14 free fermions in a polyomino of 16 squares

· A B · · · · ·
· C · · · · · ·
· D · · E · · ·
· F G H I J K L
M N O P · · · ·

A to P are unit squares. Spinless fermions fill the lowest 14 levels λₙ of the continuum −∇² in their union, which has hard walls. Bound each level and the total energy. Do these levels obey Pólya's conjecture?

Bounds are rounded outwards (lower ones down, upper ones up), and the levels' ratios to Pólya's bound are rounded down. Gaps and percentages come from the printed bounds.

With area 16, the Li–Yau bound on the sum is 2π×14²/16 ≥ 76.96. Cutting the region into rectangles, and freeing each side that isn't entirely wall, lowers every level. A rectangle's levels are π² times the sum of (half-waves/length)² along x and y:

piece | size | hard on | levels/π²
AB | 2×1 | left, right, top | (1/2)² + (1/2)² = 1/2; 1 + (1/2)² = 5/4; too high: (1/2)² + (3/2)² = 5/2
CD | 1×2 | left, right | 1 + 0 = 1; 1 + (1/2)² = 5/4; too high: 1 + 1 = 2
E | 1×1 | left, right, top | 1 + (1/2)² = 5/4; too high: 1 + (3/2)² = 13/4
F | 1×1 | left | (1/2)² + 0 = 1/4; (1/2)² + 1 = 5/4; too high: (3/2)² + 0 = 9/4
GHOP | 2×2 | bottom, top | 0 + (1/2)² = 1/4; (1/2)² + (1/2)² = 1/2; 0 + 1 = 1; (1/2)² + 1 = 5/4; 1 + (1/2)² = 5/4; too high: 1 + 1 = 2
I, N | 1×1 | bottom | 0 + (1/2)² = 1/4; 1 + (1/2)² = 5/4; too high: 0 + (3/2)² = 9/4
JKL | 3×1 | right, bottom, top | (1/6)² + 1 = 37/36; (1/2)² + 1 = 5/4; too high: (5/6)² + 1 = 61/36
M | 1×1 | left, bottom, top | (1/2)² + 1 = 5/4; too high: (3/2)² + 1 = 13/4

Hard partitions raise every level:

piece | size | levels/π²
AB | 2×1 | (1/2)² + 1 = 5/4; 1 + 1 = 2; too high: (3/2)² + 1 = 13/4
CD, EI | 1×2 | 1 + (1/2)² = 5/4; 1 + 1 = 2; too high: 1 + (3/2)² = 13/4
FGHNOP | 3×2 | (1/3)² + (1/2)² = 13/36; (2/3)² + (1/2)² = 25/36; (1/3)² + 1 = 10/9; 1 + (1/2)² = 5/4; (2/3)² + 1 = 13/9; 1 + 1 = 2; too high: (4/3)² + (1/2)² = 73/36
JKL | 3×1 | (1/3)² + 1 = 10/9; (2/3)² + 1 = 13/9; 1 + 1 = 2; too high: (4/3)² + 1 = 25/9
M | 1×1 | 1 + 1 = 2; too high: 1 + 2² = 5

Crouzeix–Raviart levels μₙ on triangles of diameter at most h give 1/λₙ ≤ 1/μₙ + (0.1893h)² (Liu). This proves λ₁₆ ≥ 19.3, which lets the Lehmann–Goerisch method turn 15 piecewise polynomial Ritz functions into lower bounds. Level by level, there are four lower bounds and two upper ones:

n | ≥ cut | ≥ enclosing 8×5 box | ≥ Liu | ≥ Lehmann | ≤ Ritz | ≤ partitioned
1 | 2.46 | 0.54 | 3.33 | 3.35581 | 3.35582 | 3.57
2 | 2.46 | 1.01 | 5.93 | 6.00902 | 6.00906 | 6.86
3 | 2.46 | 1.73 | 7.93 | 8.08838 | 8.08847 | 10.97
4 | 2.46 | 1.78 | 9.18 | 9.32162 | 9.32170 | 10.97
5 | 4.93 | 2.19 | 9.64 | 9.78097 | 9.78105 | 12.34
6 | 4.93 | 2.86 | 10.31 | 10.45035 | 10.45042 | 12.34
7 | 9.86 | 2.96 | 10.89 | 11.00690 | 11.00696 | 12.34
8 | 9.86 | 3.70 | 11.48 | 11.60308 | 11.60314 | 12.34
9 | 10.14 | 4.04 | 12.70 | 12.86017 | 12.86025 | 14.26
10 | 12.33 | 4.16 | 13.15 | 13.34396 | 13.34405 | 14.26
11 | 12.33 | 4.25 | 14.12 | 14.34662 | 14.34674 | 19.74
12 | 12.33 | 4.94 | 15.13 | 15.34870 | 15.34879 | 19.74
13 | 12.33 | 5.43 | 16.35 | 16.61452 | 16.61468 | 19.74
14 | 12.33 | 5.94 | 16.84 | 17.15240 | 17.15280 | 19.74

Below, bracketing sums the cut and partitioned columns, and the finer Liu row and the last row sum theirs. The other rows are separate runs. Rows with a polynomial degree use Lehmann–Goerisch and Ritz, on meshes that are plain or graded towards the re-entrant corners. Liu's totals are compared with the last upper bound.

method | size | total ≥ | total ≤ | gap/upper | time
bracketing | 9 and 6 pieces | 111 | 190 | 42% | –
Liu, h = 0.50 | 354 edges | 132.4 | – | 17% | 60 ms
Liu, h = 0.13 | 6024 edges | 156.9 | – | 1.5% | 0.9 s
degree 2 | 99 functions | 116 | 168 | 31% | 20 ms
degree 3 | 244 functions | 155.9 | 160.3 | 2.7% | 40 ms
degree 3, graded | 856 functions | 158.4 | 159.6 | 0.75% | 80 ms
degree 5, graded | 4206 functions | 159.2825 | 159.2840 | 0.00094% | 0.4 s

Pólya's λₙ ≥ 4πn/16 holds for all 14: in order, the levels are at least 4.27, 3.82, 3.43, 2.96, 2.49, 2.21, 2.00, 1.84, 1.81, 1.69, 1.66, 1.62, 1.62, 1.55 times as high. Summed, it would give 82.46, or 52% of the last upper bound.